Critical couplings of the tail 1/r⁴ with interior 3 in four dimensions, from Birman–Schwinger traces

In the continuum in four dimensions, H = −∇² − g v(r) (ħ = 1, mass ½), with v(r) = 3 for r < 1 and v(r) = 1/r⁴ beyond. Bound states with ℓ = 0 appear at couplings g₁ < g₂ < …. Bound the first two from the sums Tₙ = Σⱼ gⱼ⁻ⁿ, then repeat for ℓ = 1 and for ℓ = 2.

Bounds are rounded outwards (lower ones down, upper ones up). Percentages come from the printed numbers.

At zero energy and r < 1 the radial function is f, with f″ + 3f′/r = −g v f and f(0) = 1, and for r > 1 the decaying radial function is h/r², with h″ − h′/r = −g v h and h(∞) = 1. They match when the Jost function D(g) = f h + (f′h − f h′)/2, at r = 1, vanishes. In f = Σ(−g)ⁿfₙ and h = Σ(−g)ⁿhₙ, each order multiplies by v and then turns r^p into r^(p+2)/((p + 2)(p + 4)) inside, and r^(−p) into r^(2−p)/((p − 2)p) outside. With D = Σ(−g)ⁿdₙ:

f₁ = 3r²/8 and h₁ = 1/(8r²), so at r = 1, f₁ = 3/8, f₁′ = 3/4, h₁′ = −1/4
d₁ = 3/4 + 1/4 = 1
f₂ = 3r⁴/64 and h₂ = 1/(192r⁴), so at r = 1, f₂ = 3/64, f₂′ = 3/16, h₂′ = −1/48
d₂ = 9/64 + 9/64 + 1/64 = 19/64 = 0.296875
f₃ = 3r⁶/1024 and h₃ = 1/(9216r⁶), so at r = 1, f₃ = 3/1024, f₃′ = 9/512, h₃′ = −1/1536
d₃ = 3/256 + 3/128 + 1/128 + 1/2304 = 25/576 ≈ 0.04340278
d₄ = 281/73728, d₅ = 413/1843200, d₆ = 20071/2123366400

Decimals are shown rounded, and later steps use unrounded values. D is the determinant Π(1 − g/gⱼ) of a positive kernel, so T₁ = d₁, T₂ = d₁T₁ − 2d₂, and so on by Newton's identities:

T₂ = 1 − 19/32 = 13/32 = 0.40625
T₃ = 13/32 − 19/64 + 25/192 = 23/96 ≈ 0.2395833
T₄ = 23/96 − 247/2048 + 25/576 − 281/18432 = 113/768 ≈ 0.1471354
T₅ ≈ 0.09095052, T₆ ≈ 0.05628729

Positivity means Tₙ^(−1/n) < g₁ < Tₙ₋₁/Tₙ. By Bonferroni's inequalities, the first zero of D cut off at order n is a lower bound for odd n and an upper one for even n. A validated node count gives 1.6153629 < g₁ < 1.6153630, and brackets give each printed bound's relative error, from the middle of that interval.

n | Tₙ^(−1/n) | Tₙ₋₁/Tₙ | zero at order n
1 | 1.00 (38%) | none | 1.00 (38%)
2 | 1.568 (2.9%) | 2.47 (53%) | none
3 | 1.6100 (0.33%) | 1.696 (5.0%) | 1.554 (3.8%)
4 | 1.61462 (0.046%) | 1.629 (0.84%) | 1.6227 (0.45%)
5 | 1.61524 (0.0076%) | 1.6178 (0.15%) | 1.61487 (0.031%)
6 | 1.615343 (0.0012%) | 1.61583 (0.029%) | 1.615389 (0.0016%)

Four traces also define a 2×2 Ritz problem, (T₁ − gT₂)(T₃ − gT₄) = (T₂ − gT₃)², or g² − (3672/175)g + 5496/175 = 0. Its roots G₁ ≈ 1.622136 and G₂ ≈ 19.361 give g₁ ≤ 1.6222, 2.0 times closer than T₃/T₄, and g₂ ≤ 19.4. Taking G₂⁻⁴ ≈ 7.12×10⁻⁶ out of T₄ raises that trace's bound from 1.614621 to g₁ ≥ 1.614640, which removes 2.6% of its error. Taking G₁⁻² ≈ 0.38004 out of T₂ gives g₂ ≥ 6.17, which is 22% below the node count's g₂ ≈ 7.9541.

For ℓ = 1, the divisors are (p + 2)(p + 6) and (p − 2)(p + 2), and D = f h + (f′h − f h′)/4:
f₁ = r²/4 and h₁ = 1/(12r²), so at r = 1, f₁ = 1/4, f₁′ = 1/2, h₁′ = −1/6
d₁ = 3/8 + 1/8 = 1/2 = 0.5
f₂ = 3r⁴/128 and h₂ = 1/(384r⁴), so at r = 1, f₂ = 3/128, f₂′ = 3/32, h₂′ = −1/96
d₂ = 3/64 + 1/24 + 1/192 = 3/32 = 0.09375
f₃ = 3r⁶/2560 and h₃ = 1/(23040r⁶), so at r = 1, f₃ = 3/2560, f₃′ = 9/1280, h₃′ = −1/3840
d₃ = 3/1024 + 5/1024 + 5/3072 + 1/9216 = 11/1152 ≈ 0.009548611
d₄ = 457/737280
T₂ = 1/4 − 3/16 = 1/16 = 0.0625
T₃ = 1/32 − 3/64 + 11/384 = 5/384 ≈ 0.01302083
T₄ = 5/768 − 3/512 + 11/2304 − 457/184320 = 181/61440 ≈ 0.002945964
Then g² − (1944/43)g + 7680/43 = 0, so 4.292 ≤ g₁ ≤ 4.374 and, from T₂, 9.8 ≤ g₂ ≤ 40.9.

For ℓ = 2, the divisors are (p + 2)(p + 8) and (p − 2)(p + 4), and D = f h + (f′h − f h′)/6:
f₁ = 3r²/16 and h₁ = 1/(16r²), so at r = 1, f₁ = 3/16, f₁′ = 3/8, h₁′ = −1/8
d₁ = 1/4 + 1/12 = 1/3 ≈ 0.3333333
f₂ = 9r⁴/640 and h₂ = 1/(640r⁴), so at r = 1, f₂ = 9/640, f₂′ = 9/160, h₂′ = −1/160
d₂ = 3/128 + 5/256 + 1/384 = 35/768 ≈ 0.04557292
f₃ = 3r⁶/5120 and h₃ = 1/(46080r⁶), so at r = 1, f₃ = 3/5120, f₃′ = 9/2560, h₃′ = −1/7680
d₃ = 3/2560 + 9/5120 + 3/5120 + 1/23040 = 41/11520 ≈ 0.003559028
d₄ = 2027/11059200
T₂ = 1/9 − 35/384 = 23/1152 ≈ 0.01996528
T₃ = 23/3456 − 35/2304 + 41/3840 = 37/17280 ≈ 0.002141204
T₄ = 37/51840 − 805/884736 + 41/34560 − 2027/2764800 = 17057/66355200 ≈ 0.0002570560
Then g² − (29568/377)g + 8029440/13949 = 0, so 7.897 ≤ g₁ ≤ 8.20 and, from T₃, 14.5 ≤ g₂ ≤ 70.3.

In these two cases node counts give g₁ ≈ 4.3035 and 7.9462, and g₂ ≈ 13.839 and 20.762, so g₂/g₁ goes from 4.92 to 3.22 and 2.61. Bargmann's 1/T₁ now falls short of g₁ by 54% and 62%, and T₂^(−1/2) by 7.1% and 11%. These intervals don't order the second ℓ = 0 level and the first ℓ = 2 level, which the node count puts at g ≈ 7.9541 and 7.9462.